A stack of four layers of electrons

Fermions with the Coulomb interaction fill parallel planes, each with density 1/(πr_s²) and a neutralizing background in that plane, with no tunnelling. In Hartree units, we bound the ground-state energy per particle, ε, for d = 4, 10 and 30.

Layer | Height z | Charge | r_s | Flavours | Principal masses
1 | 0 | −1 | 15 | 4 | 1
2 | d | −1 | 8 | 1 | 5
3 | 2d | −1 | 10 | 4 | 2, 18
4 | 4d | −1 | 10 | 6 | 5

Bounds on ε are rounded outwards (lower ones down, upper ones up). Gaps and the trial's gain come from the printed numbers.

A layer with ν flavours has kinetic energy at least t = 1/(ν m r_s²), and its Fermi sea has the exchange energy −8/(3π√ν r_s), with m the masses' geometric mean and exchange reduced by the ellipse. From above, each layer is independently a sea, a polarized sea or a crystal (a polarized determinant of Gaussians on a triangular lattice). Let x be its share of the particles.

Layer | Share x | t | Exchange | Best state | Kinetic | Potential
1 | 64/577 | 0.00111 | −0.0283 | crystal | 0.00890 | −0.0663
2 | 225/577 | 0.00312 | −0.106 | crystal | 0.0102 | −0.1301
3 | 144/577 | 0.000417 | −0.0394 | crystal | 0.00769 | −0.1028
4 | 144/577 | 0.000333 | −0.0347 | crystal | 0.00656 | −0.1041
So Σxt = 0.00153 and ε ≤ −0.101.

From below (Onsager, Lieb–Narnhofer), smear each charge of layer i, and its background, over a ball of radius Rᵢ, and let zᵢⱼ be the layers' distances. By Newton's theorem that can only lower repulsion. The smeared energy is positive, once the self-energies 3x/(5R) are added. A sheet's potential is −2πn|z|, so unsmearing the backgrounds costs xᵢ⟨|zᵢⱼ + h − h′| − zᵢⱼ⟩/r_s,j² for each ordered pair of layers, h and h′ being heights in their balls. Within a layer that's 18xR/(35r_s²). For hollow shells 3/5 and 18/35 become 1/2 and 2/3.

d = 4 | 1 | 2 | 3 | 4
R | 7.9 | 6.8 | 6.9 | 9.2
R/r_s | 0.53 | 0.85 | 0.69 | 0.92
self-energy | 0.00842 | 0.03441 | 0.02170 | 0.01628
own background | 0.00200 | 0.02131 | 0.00886 | 0.01181
The overlap 2–3 (6.8 + 6.9 > 4) costs 0.00657, 1–2 (7.9 + 6.8 > 4) costs 0.00356, 3–4 (6.9 + 9.2 > 8) costs 0.00110, 1–3 (7.9 + 6.9 > 8) costs 0.00029 and 2–4 (6.8 + 9.2 > 12) costs 0.00006. The remaining overlap 1–4 costs less than 0.00001. So ε ≥ 0.00153 − 0.08081 − 0.04398 − 0.01159, which certifies −0.135.

d = 10 | 1 | 2 | 3 | 4
R | 11.4 | 8 | 9.5 | 10.8
R/r_s | 0.76 | 1.0 | 0.95 | 1.1
self-energy | 0.00584 | 0.02925 | 0.01576 | 0.01386
own background | 0.00289 | 0.02507 | 0.01219 | 0.01386
The overlap 2–3 (8 + 9.5 > 10) costs 0.00088 and 1–2 (11.4 + 8 > 10) costs 0.00079. The remaining overlaps 1–3 and 3–4 together cost less than 0.00001. So ε ≥ 0.00153 − 0.06471 − 0.05401 − 0.00168, which certifies −0.119.

d = 30 | 1 | 2 | 3 | 4
R | 16.2 | 8.6 | 10.8 | 10.8
R/r_s | 1.1 | 1.1 | 1.1 | 1.1
self-energy | 0.00411 | 0.02721 | 0.01386 | 0.01386
own background | 0.00411 | 0.02695 | 0.01386 | 0.01386
No two layers' balls overlap. So ε ≥ 0.00153 − 0.05904 − 0.05878, which certifies −0.117.

ε ≥ | d = 4 | d = 10 | d = 30
equal shells | −0.143 (R = 5.9) | −0.126 (R = 7.3) | −0.123 (R = 8)
unequal shells | −0.141 | −0.124 | −0.121
unequal balls | −0.135 | −0.119 | −0.117
best gap/0.103, the trial's gain over Σxt | 33% | 17% | 16%